Landau levels with both Rashba and Dresselhaus coupling

An electron in the continuum plane has H = ½π² + 0.4(σ_xπ_y − σ_yπ_x) + ½(σ_xπ_x − σ_yπ_y) − 0.1σ_z, with π = p + ½(−y, x) for a field B = 1, Pauli matrices σ and ħ = m = e = 1. With n the Landau index, the parity (−1)ⁿσ_z is conserved. Enclose E, the third Landau level of parity +1.

Bounds, including intermediate ones, are rounded outwards (lower ones down, upper ones up). Relative gaps and percentages come from the printed numbers.

The state (n, σ_z) has energy (n + ½) − 0.1σ_z. The Rashba term joins (n, ↑) to (n + 1, ↓), with the squared element 2·1·0.4²(n + 1) = 0.32(n + 1). The Dresselhaus term joins (n, ↓) to (n + 1, ↑), with ½(n + 1). The sector is a chain with energies aᵢ and bonds bᵢ from i to i + 1:
i | n, spin | aᵢ | bᵢ²
0 | 0, ↑ | 0.4 | 0.32
1 | 1, ↓ | 1.6 | 1
2 | 2, ↑ | 2.4 | 0.96
3 | 3, ↓ | 3.6 | 2
4 | 4, ↑ | 4.4 | 1.6
5 | 5, ↓ | 5.6 | 3
6 | 6, ↑ | 6.4 | 2.24
7 | 7, ↓ | 7.6 | 4
8 | 8, ↑ | 8.4 | 2.88
9 | 9, ↓ | 9.6 | 5
10 | 10, ↑ | 10.4 | 3.52
11 | 11, ↓ | 11.6 | 6

Cutting the chain gives upper bounds. For lower bounds, Cauchy–Schwarz trades each bond b of the tail for shifts −w and −b²/w of its two sites. If the tail then stays above ε, there are at most as many levels below ε as negative pivots dᵢ = aᵢ − ε − bᵢ²/dᵢ₊₁.

Keep 5 sites, with w alternating between 0.62 and 0.82 from b₄ on. Site 5 becomes 5.6 − 0.82 − 1.6/0.62 ≥ 2.19, and site 6 becomes 6.4 − 0.62 − 3/0.82 ≥ 2.12. Every two sites these rise by 0.97 and 0.78. At ε = 2.11:
  d₄ = 2.29 − 0.62 ≈ 1.67
  d₃ = 1.49 − 2/1.67 ≈ 0.2924
  d₂ = 0.29 − 0.96/0.2924 ≈ −2.993
  d₁ = −0.51 + 1/2.993 ≈ −0.176
  d₀ = −1.71 + 0.32/0.176 ≈ 0.11
With two negative pivots, E ≥ 2.11. The plain cut at ε = 2.25 has
  d₄ = 2.15
  d₃ = 1.35 − 2/2.15 ≈ 0.419767
  d₂ = 0.15 − 0.96/0.419767 ≈ −2.13698
  d₁ = −0.65 + 1/2.13698 ≈ −0.18205
  d₀ = −1.85 + 0.32/0.18205 ≈ −0.092
With three negative pivots, E ≤ 2.25.

Keep 10 sites, with w alternating between 0.64 and 0.4 from b₉ on. Site 10 becomes 10.4 − 0.4 − 5/0.64 ≥ 2.1875000, and site 11 becomes 11.6 − 0.64 − 3.52/0.4 ≥ 2.1600000. Every two sites these rise by 0.44 and 0.40. At ε = 2.1201816:
  d₉ = 7.4798184 − 0.64 ≈ 6.8398184
  d₈ = 6.2798184 − 2.88/6.8398184 ≈ 5.8587545893
  d₇ = 5.4798184 − 4/5.8587545893 ≈ 4.7970794426
  d₆ = 4.2798184 − 2.24/4.7970794426 ≈ 3.8128676174
  d₅ = 3.4798184 − 3/3.8128676174 ≈ 2.6930090216
  d₄ = 2.2798184 − 1.6/2.6930090216 ≈ 1.6856874531
  d₃ = 1.4798184 − 2/1.6856874531 ≈ 0.2933588364
  d₂ = 0.2798184 − 0.96/0.2933588364 ≈ −2.99262436
  d₁ = −0.5201816 + 1/2.99262436 ≈ −0.18602673
  d₀ = −1.7201816 + 0.32/0.18602673 ≈ 0.0000013
With two negative pivots, E ≥ 2.1201816. The plain cut at ε = 2.1201862 has
  d₉ = 7.4798138
  d₈ = 6.2798138 − 2.88/7.479814 ≈ 5.8947775
  d₇ = 5.4798138 − 4/5.8947775 ≈ 4.80124705
  d₆ = 4.2798138 − 2.24/4.80124705 ≈ 3.813268343
  d₅ = 3.4798138 − 3/3.813268343 ≈ 2.693087105
  d₄ = 2.2798138 − 1.6/2.693087105 ≈ 1.685700079
  d₃ = 1.4798138 − 2/1.685700079 ≈ 0.293363123
  d₂ = 0.2798138 − 0.96/0.293363123 ≈ −2.99258114
  d₁ = −0.5201862 + 1/2.99258114 ≈ −0.186026505
  d₀ = −1.7201862 + 0.32/0.186026505 ≈ −0.0000012
With three negative pivots, E ≤ 2.1201862.

In exact arithmetic, with gaps relative to the cyclotron energy 1:
sites | first w | lower | upper | relative gap | seconds
3 | 1.2 | 1.5 | 3.2 | 1.7 | 0.03
4 | 1.3 | 2.06 | 2.61 | 0.55 | 0.03
5 | 0.62 | 2.11 | 2.25 | 0.14 | 0.04
6 | 0.79 | 2.120 | 2.153 | 0.033 | 0.04
8 | 0.69 | 2.12017 | 2.12082 | 6.5e-4 | 0.04
10 | 0.64 | 2.1201816 | 2.1201862 | 4.6e-6 | 0.04
12 | 0.61 | 2.120181683 | 2.120181700 | 1.7e-8 | 0.04

The eigenstate's weights on sites 0 to 9 are about 0.0302, 0.2794, 0.0312, 0.3479, 0.2449, 0.0540, 0.0111, 0.0011, 1.3e-4 and 7.8e-6 (uncertified). They give ⟨σ_z⟩ ≈ −0.365. Second-order perturbation theory from site 2 gives 2.4 + 1/0.8 − 0.96/1.2 ≈ 2.850, which is above the best upper bound by 73% of 1.

The first three levels of each parity:
parity | level | lower | upper
+1 | 1 | 0.08461 | 0.08462
+1 | 2 | 1.00753 | 1.00754
+1 | 3 | 2.12018 | 2.12019
−1 | 1 | 0.09350 | 0.09351
−1 | 2 | 1.17141 | 1.17142
−1 | 3 | 2.05496 | 2.05497
The ground level has parity +1, and the first gap lies between 0.00888 and 0.00890, against 0.2 without spin–orbit coupling.